Enclosing the natural occupation numbers of H₃BF⁻

H₃BF⁻ has B–F in that order along the threefold axis z, and one H in the yz plane. It has B–H = 1.26 Å, B–F = 1.44 Å and ∠HBF = 111°. Ĥ is the Coulomb Hamiltonian of 14 electrons (4 more are frozen) in 10 orbitals: 3a₁² 4a₁² 1e⁴ 5a₁² 2e⁴ of Hartree–Fock (RHF) in aug-cc-pVDZ, and the lowest 3 of the 4 virtual combinations closest to the STO-3G space. Its rounded integrals define a finite-basis problem, not the continuum one. Energies are in mEh, with totals counted from E(RHF) = −125.912 Eh. The Fock levels are 3a₁ −1307 (89% on F), 4a₁ −502 (53% on F), 1e −395 (87% on F), 5a₁ −353 (38% on H), 2e −183 (60% on H), 6a₁ 800 (77% on B) and 3e 871 (61% on B). Percentages are uncertified weights of orbitals on sets of like atoms and, below, of vectors in excitations i → a of the RHF determinant (only the largest are listed).

ψ is the lowest of 2528 ¹A′ states (in Cs), and n₁ ≥ … ≥ n₁₀ are the eigenvalues of its spin-summed one-electron density matrix. Given sharp floors L under its energy and β under the next level, bound them from the energies E and occupations of trial states φ: configuration interaction truncated by excitation rank. Bounds are rounded outwards. Widths are taken from the printed bounds; other table entries, intermediate steps and diagnostics use unrounded values.

As an exception, sums of occupations come from their rounded bounds. The margin (±) from Weyl's inequality is rounded up.

The second ¹A′ level (87% 2e → 6a₁), rounded down, is β = 566. A verified Cholesky factorization of Ĥ − β plus a rank-one term proves that only ψ lies below it (this step needs the whole matrix, and is not timed below). A converged Temple bound gives L ≈ −31.589. By Eckart, the angle between φ and ψ has sin²θ ≤ (E − L)/(β − L). Half of any orbital's occupation is a probability, sin²α, and no measurement separates two states by more than their angle, so α moves by at most θ. By min–max this holds for each n_k.

CISD lies 0.69912 above L, so θ ≤ arcsin √(0.69912/597.589) ≈ 0.03422. Its n₈ = 0.0119 has α = 0.0773, so ψ's lies between 2 sin²(0.0773 − θ) and 2 sin²(0.0773 + θ), in [0.003, 0.025]. Its n₇ = 1.9892 has α = 1.4973, so ψ's lies between 2 sin²(1.4973 − θ) and 2 sin²(1.4973 + θ), in [1.976, 1.997]. Weyl's inequality with the trace distance gives only n₈ = 0.0119 ± 0.0685, which does not even prove it positive. The last column divides by the uncertified true n₈ = 0.0128.
φ | dimension | ms to find φ | E − L | θ ≤ | true θ (uncertified) | n₇ of φ | of ψ | n₈ of φ | of ψ | width/n₈
RHF | 1 | <0.1 | 31.6 | 0.232 | 0.13 | 2 | [1.894, 2] | 0 | [0, 0.106] | 8.3
CISD | 136 | 1 | 0.699 | 0.0343 | 0.015 | 1.9892 | [1.976, 1.997] | 0.0119 | [0.003, 0.025] | 1.7
CISDT | 604 | 18 | 0.282 | 0.0218 | 0.0090 | 1.9887 | [1.981, 1.995] | 0.0125 | [0.006, 0.021] | 1.2
CISDTQ | 1528 | 280 | 0.00415 | 0.00264 | 0.00090 | 1.9884 | [1.9876, 1.9893] | 0.0128 | [0.0119, 0.0137] | 0.14
CISDTQ5 | 2268 | 880 | 0.000478 | 0.000895 | 0.00030 | 1.9884 | [1.98813, 1.98869] | 0.0128 | [0.01251, 0.01309] | 0.045

With CISDTQ5's θ ≤ 0.000895:
occupation | φ's natural orbital | in φ | α | in ψ
n₁ | 85% 3a₁ | 1.99989 | 1.56338 | [1.999861, 1.999915]
n₂, n₃ | 89% 1e | 1.99857 | 1.54410 | [1.99847, 1.99867]
n₄ | 52% 4a₁ | 1.99778 | 1.53748 | [1.99766, 1.99790]
n₅, n₆ | 89% 2e | 1.99115 | 1.50422 | [1.99090, 1.99139]
n₇ | 47% 5a₁ | 1.98841 | 1.49460 | [1.98813, 1.98869]
n₈ | 100% 6a₁ | 0.01280 | 0.08008 | [0.01251, 0.01309]
n₉, n₁₀ | 100% 3e | 0.01084 | 0.07367 | [0.01057, 0.01110]

The weak occupations, from n₈ on, add up to [0.0336, 0.0353], while 14 less the others gives [0.0333, 0.0357]. Provably none lies between 0.02 and 1.98, a common rule for choosing active orbitals. Lowering L by 0.1 would widen n₈ to [0.0089, 0.0173], by 1 to [0.003, 0.030] and by 10 to [0, 0.086].

Varying B–F, with new orbitals, CISDTQ5 gives:
B–F | E − L | β − L | θ ≤ | n₇ of φ | of ψ | n₈ of φ | of ψ
1.30 Å | 0.000397 | 699 | 0.000754 | 1.9896 (2e) | [1.98938, 1.98982] | 0.0112 (3e) | [0.01096, 0.01142]
1.44 Å | 0.000478 | 598 | 0.000895 | 1.9884 (5a₁) | [1.98813, 1.98869] | 0.0128 (6a₁) | [0.01251, 0.01309]
1.70 Å | 0.000720 | 445 | 0.00128 | 1.9832 (5a₁) | [1.98277, 1.98371] | 0.0194 (6a₁) | [0.0188, 0.0199]
1.90 Å | 0.000690 | 373 | 0.00136 | 1.9839 (5a₁) | [1.98343, 1.98442] | 0.0197 (6a₁) | [0.0191, 0.0203]
2.30 Å | 0.000506 | 301 | 0.00130 | 1.9866 (1e) | [1.98616, 1.98702] | 0.0139 (6a₁) | [0.01343, 0.01430]

So n₈ rises at each step up to 1.70 Å.